Free energy of the Blume–Emery–Griffiths model on the medial bow-tie lattice

The infinite medial bow-tie lattice has sites A to E in each cell (x,y). The bonds are A–B, A–C, A–D(0,−1), A–E(0,−1), B–C, B–C(−1,0), B–D, C–E, D–E, D–E(−1,0) and their translates, where a bare letter means cell 0. Each site has a spin σ = +1, 0 or −1. The Boltzmann weight has a factor (3/5)^(σᵢσⱼ) · (1/3)^(σᵢ²σⱼ²) for each bond and 6^(σᵢ²) for each site. Z sums these weights on a box of N sites with free boundaries. Bound p = lim (ln Z)/N, which is −βf per site.

Bounds are rounded outwards (lower ones down, upper ones up). Gaps and percentages come from the printed numbers.

Give the states +, 0, − independent probabilities (4/15, 7/15, 4/15) on every site. By Gibbs–Bogoliubov, p is at least any state's entropy plus its mean log weight, here 1.0606 + 0.5689 ln(1/3) + (8/15) ln 6, so p ≥ 1.3912.

Order the sites by y, then x, then letter, and write the weight as a product of one factor W per site, which depends on that site and on a few earlier ones, its shield. Summing over the last site turns its W into a number R(shield), and so on backwards, so each site multiplies Z by between min R and max R. Moving a positive factor from some sites in one W to their translates in another leaves p unchanged, and can make R more even. Each site is numbered 0, and its shield 1, 2, … is the first k of its list.
A: E(0,−1), D(0,−1), C(−1,0), E(−1,0), D(1,−1), E(1,−1)
B: A, C(−1,0), E(−1,0), D(1,−1), E(1,−1), D(−1,0)
C: B, A, D(1,−1), E(1,−1), E(−1,0), D(2,−1)
D: B, E(−1,0), C, D(−1,0), D(1,−1), E(1,−1)
E: D, C, D(1,−1), E(1,−1), D(−1,0), E(−1,0)
Shield states are listed up to reversing all spins.

With nothing moved, only the sites that interact with site 0 matter.
A: W = (3/5)^(σ₀σ₁ + σ₀σ₂) · (1/3)^(σ₀²σ₁² + σ₀²σ₂²) · 6^(σ₀²), so R(++) = 6/25 + 1 + 50/27 = 2087/675, R(+0) = R(0+) = 6/5 + 1 + 10/3 = 83/15, R(+−) = 2×2/3 + 1 = 7/3, R(00) = 2×6 + 1 = 13.
B: W = (3/5)^(σ₀σ₁ + σ₀σ₂) · (1/3)^(σ₀²σ₁² + σ₀²σ₂²) · 6^(σ₀²), so R(++) = 6/25 + 1 + 50/27 = 2087/675, R(+0) = R(0+) = 6/5 + 1 + 10/3 = 83/15, R(+−) = 2×2/3 + 1 = 7/3, R(00) = 2×6 + 1 = 13.
C: W = (3/5)^(σ₀σ₁ + σ₀σ₂) · (1/3)^(σ₀²σ₁² + σ₀²σ₂²) · 6^(σ₀²), so R(++) = 6/25 + 1 + 50/27 = 2087/675, R(+0) = R(0+) = 6/5 + 1 + 10/3 = 83/15, R(+−) = 2×2/3 + 1 = 7/3, R(00) = 2×6 + 1 = 13.
D: W = (3/5)^(σ₀σ₁ + σ₀σ₂) · (1/3)^(σ₀²σ₁² + σ₀²σ₂²) · 6^(σ₀²), so R(++) = 6/25 + 1 + 50/27 = 2087/675, R(+0) = R(0+) = 6/5 + 1 + 10/3 = 83/15, R(+−) = 2×2/3 + 1 = 7/3, R(00) = 2×6 + 1 = 13.
E: W = (3/5)^(σ₀σ₁ + σ₀σ₂) · (1/3)^(σ₀²σ₁² + σ₀²σ₂²) · 6^(σ₀²), so R(++) = 6/25 + 1 + 50/27 = 2087/675, R(+0) = R(0+) = 6/5 + 1 + 10/3 = 83/15, R(+−) = 2×2/3 + 1 = 7/3, R(00) = 2×6 + 1 = 13.
Hence 7/3 × 7/3 × 7/3 × 7/3 × 7/3 ≤ e^(5p) ≤ 13 × 13 × 13 × 13 × 13, and 0.847 ≤ p ≤ 2.565.

At k = 2, move factors from 2 of A to 0 of D; 1 of A to 0 of E; 1 of B to 0 of A; 2 of B to 0 of C; 2 of C to 0 of A; 1 of C to 0 of B; 1 of D to 0 of B; 2 of E to 0 of C and 1 of E to 0 of D.
A: W = (3/5)^(2σ₀² + σ₀σ₁ + σ₀σ₂) · (1/3)^(σ₀²σ₁² + σ₀²σ₂²) · 6^(σ₀²) · (7/4)^(σ₁² + σ₂²), so R(++) = 0.2646 + 3.0625 + 2.0417 ≈ 5.369, R(+0) = R(0+) = 0.756 + 1.750 + 2.100 = 4.606, R(+−) = 2×0.735 + 3.063 = 4.533, R(00) = 2×2.160 + 1 = 5.320.
B: W = (3/5)^(σ₀² + σ₀σ₁ + σ₀σ₂ − σ₁² − σ₂²) · (1/3)^(σ₀²σ₁² + σ₀²σ₂²) · 6^(σ₀²) · (1/2)^(σ₀²), so R(++) = 1/5 + 25/9 + 125/81 = 1831/405, R(+0) = R(0+) = 3/5 + 2×5/3 = 59/15, R(+−) = 2×5/9 + 25/9 = 35/9, R(00) = 2×9/5 + 1 = 23/5.
C: W = (3/5)^(σ₀² + σ₀σ₁ + σ₀σ₂ − σ₁² − σ₂²) · (1/3)^(σ₀²σ₁² + σ₀²σ₂²) · 6^(σ₀²) · (1/2)^(σ₀²), so R(++) = 1/5 + 25/9 + 125/81 = 1831/405, R(+0) = R(0+) = 3/5 + 2×5/3 = 59/15, R(+−) = 2×5/9 + 25/9 = 35/9, R(00) = 2×9/5 + 1 = 23/5.
D: W = (3/5)^(σ₀σ₁ + σ₀σ₂) · (1/3)^(σ₀²σ₁² + σ₀²σ₂²) · 6^(σ₀²) · (4/7)^(σ₀²) · 2^(−σ₀² + σ₁²), so R(++) = 0.137 + 2.000 + 1.058 = 3.195, R(+0) = 0.68571 + 2.00000 + 1.90476 ≈ 4.590, R(+−) = 2×0.381 + 2.000 = 2.762, R(0+) = 0.343 + 1 + 0.952 = 2.295, R(00) = 2×1.7143 + 1 ≈ 4.429.
E: W = (3/5)^(σ₀σ₁ + σ₀σ₂) · (1/3)^(σ₀²σ₁² + σ₀²σ₂²) · 6^(σ₀²) · (4/7)^(σ₀²) · 2^(σ₁² + σ₂²), so R(++) = 0.5486 + 4.0000 + 4.2328 ≈ 8.781, R(+0) = R(0+) = 1.371 + 2.000 + 3.810 = 7.181, R(+−) = 2×1.524 + 4.000 = 7.048, R(00) = 2×3.4286 + 1 ≈ 7.857.
Hence, rounding outwards, 4.532 × 35/9 × 35/9 × 2.295 × 7.047 ≤ e^(5p) ≤ 5.369 × 23/5 × 23/5 × 4.591 × 8.782, and 1.402 ≤ p ≤ 1.686.

Next, arbitrary moved factors are optimized for each side separately, the lower one by a local search. The upper bound is then the Markov entropy decomposition, which replaces the entropy per site by that of a site given its shield. Gaps are relative to Δ = p − 1.3166, the gain over uniformly random states, which is 0.200 at the midpoint of the best bounds.
k | shield states | p ≥ | p ≤ | gap/Δ | time
2 | 25 | 1.485 | 1.567 | 41% | 0.2 s
3 | 70 | 1.505 | 1.523 | 9.0% | 0.2 s
4 | 205 | 1.5115 | 1.5201 | 4.3% | 0.3 s
5 | 610 | 1.5155 | 1.5172 | 0.85% | 0.7 s
6 | 1,825 | 1.51599 | 1.51651 | 0.26% | 6 s

The Bethe approximation, 1.5236, lies 3.5% of Δ above the best upper bound. At k = 4, the upper bound is 2.565 with nothing moved, 1.6200 with one-site factors, 1.5212 with pairs, 1.5202 with triples and 1.5201 with four-site factors, as with all factors.

The local distribution that attains the k = 6 upper bound has, uncertified, ⟨σᵢσⱼ⟩ = −0.114, ⟨σᵢ²σⱼ²⟩ = 0.258 and ⟨σᵢ²⟩ = 0.558, against 0, 0.284 and 0.533 in the product state. With the weight 6^(σᵢ²) changed to w^(σᵢ²), w = 40/7 gives p ≤ 1.48942 and w = 63/10 gives p ≤ 1.54386. As p is convex in ln w, with slope ⟨σᵢ²⟩, chords to p ≥ 1.51599 prove 0.544 ≤ ⟨σᵢ²⟩ ≤ 0.572, averaged over sites.